Low levels of an ion with a frozen exponential core, bounded by tangent power laws

In the continuum in three dimensions, H = −½∇² + V(r) in atomic units, with V(r) = −3/r − 2(1/r + 1)e^(−2r). A level (n,ℓ) has n radial nodes and angular momentum ℓ. Bound (0,0), (0,1), (0,2), (1,1), (0,3), (2,0), (1,2), (0,4) and (3,0), with errors relative to each level's binding energy.

Bounds are rounded outwards (lower ones down, upper ones up). Errors and gaps come from the printed numbers.

Here V′ = 3/r² + (2/r² + 4/r + 4)e^(−2r) is positive, and V″ = (−4/r³ − 8/r² − 8/r − 8)e^(−2r) − 6/r³. If V is a convex function of h(r), each tangent c + a h lies below V and bounds every level from below, by min–max. Concavity gives upper bounds. Any contact radius t is valid. The tables round the best t, and give the tangent's a and c, the level in the potential a h, and the bound that results. Errors are measured from the middle of the node count's intervals, in the last table.

For h = −1/r, rV″ + 2V′ = −8r e^(−2r) is negative, so V is concave in h. Then a = 3 + (2 + 4t + 4t²)e^(−2t) and c = (2 + 4t)e^(−2t). The Coulomb levels give E ≤ c − 0.5a²/N², with N = n + ℓ + 1. This is best where t³V′ = 3t + (2t + 4t² + 4t³)e^(−2t) equals N².
level | N | t | a | c | level of a h | upper | error
(0,0) | 1 | 0.2 | 4.984147 | 1.87690 | −12.42086 | −10.543 | 0.56%
(0,1) | 2 | 0.9 | 4.461 | 0.926 | −2.488 | −1.56 | 7.3%
(0,2) | 3 | 2.9 | 3.143 | 0.0412 | −0.5488 | −0.507 | 5.0%
(1,1) | 3 | 2.9 | 3.143 | 0.0412 | −0.5488 | −0.507 | 17%
(0,3) | 4 | 5.3 | 3.00338 | 0.00058 | −0.28188 | −0.2813 | 0.51%
(2,0) | 3 | 2.9 | 3.143 | 0.0412 | −0.5488 | −0.507 | 22%
(1,2) | 4 | 5.3 | 3.0034 | 0.0006 | −0.2819 | −0.281 | 5.1%
(0,4) | 5 | 8.3 | 3.000019 | 0.0000022 | −0.1800023 | −0.180000 | 0.031%
(3,0) | 4 | 5.3 | 3.0034 | 0.0006 | −0.2819 | −0.281 | 18%

For h = −1/r^(3/2), rV″ + 5V′/2 = 1.5/r² + (1/r² + 2/r + 2 − 8r)e^(−2r) is positive, so V is convex in h. Then a = 2√t + 4√t (1 + 2t + 2t²)e^(−2t)/3 and c = 2(−1 + t + 4t²)e^(−2t)/(3t) − 1/t. By scaling, E ≥ c + 0.5ε(2a)⁴, where ε is a node-count bound for −∇² − 1/r^(3/2).
level | ε | t | a | c | level of a h | lower | error
(0,0) | −0.29863 | 0.142 | 1.2545 | −9.79 | −5.92 | −15.8 | 49%
(0,1) | −0.0026538 | 0.74 | 2.654 | −0.955 | −1.053 | −2.01 | 19%
(0,2) | −0.00019705 | 2.5 | 3.425 | −0.3524 | −0.2169 | −0.570 | 6.8%
(1,1) | −0.00043492 | 1.69 | 3.1956 | −0.4290 | −0.3628 | −0.792 | 30%
(0,3) | −0.000032362 | 4.9 | 4.437 | −0.2033 | −0.1003 | −0.304 | 7.5%
(2,0) | −0.0014003 | 0.96 | 2.87187 | −0.6704 | −0.7620 | −1.433 | 119%
(1,2) | −0.000055882 | 4.1 | 4.0814 | −0.2408 | −0.1241 | −0.365 | 23%
(0,4) | −0.0000080925 | 7.8 | 5.586 | −0.1282 | −0.0630 | −0.192 | 6.6%
(3,0) | −0.00030303 | 2 | 3.2774 | −0.3962 | −0.2797 | −0.676 | 98%

From below, V ≥ −5/r gives E ≥ −12.5/N²: −12.5 for (0,0), −3.13 for (0,1), −1.389 for (0,2), −1.389 for (1,1), −0.782 for (0,3), −1.389 for (2,0), −0.782 for (1,2), −0.500 for (0,4) and −0.782 for (3,0).

A validated node count gives the true levels. They are shown with the gap between the best bounds above, the uncertified mean radius, and the local power 1 + rV″/V′ there:
level | E between | envelope gap | ⟨r⟩ | power
(0,0) | −10.6027 and −10.6026 | 18% | 0.303 | −1.02
(0,1) | −1.684 and −1.683 | 27% | 1.15 | −1.29
(0,2) | −0.5339 and −0.5338 | 12% | 3.16 | −1.15
(1,1) | −0.6114 and −0.6113 | 47% | 3.40 | −1.11
(0,3) | −0.28276 and −0.28275 | 8.0% | 5.93 | −1.00
(2,0) | −0.6530 and −0.6529 | 135% | 3.48 | −1.10
(1,2) | −0.2961 and −0.2960 | 28% | 6.58 | −1.00
(0,4) | −0.1800554 and −0.1800553 | 6.7% | 9.16 | −1.00
(3,0) | −0.3408 and −0.3407 | 116% | 6.63 | −1.00

Of the eight steps between these levels in order of energy, the envelopes prove (0,0) < (0,1), (0,1) < (2,0) and (0,3) < (0,4). Concavity in −1/r itself (Baumgartner–Grosse–Martin) puts (1,1) below (0,2), (2,0) below (1,1) and (1,2) below (0,3), in fact by 0.078, 0.042 and 0.013.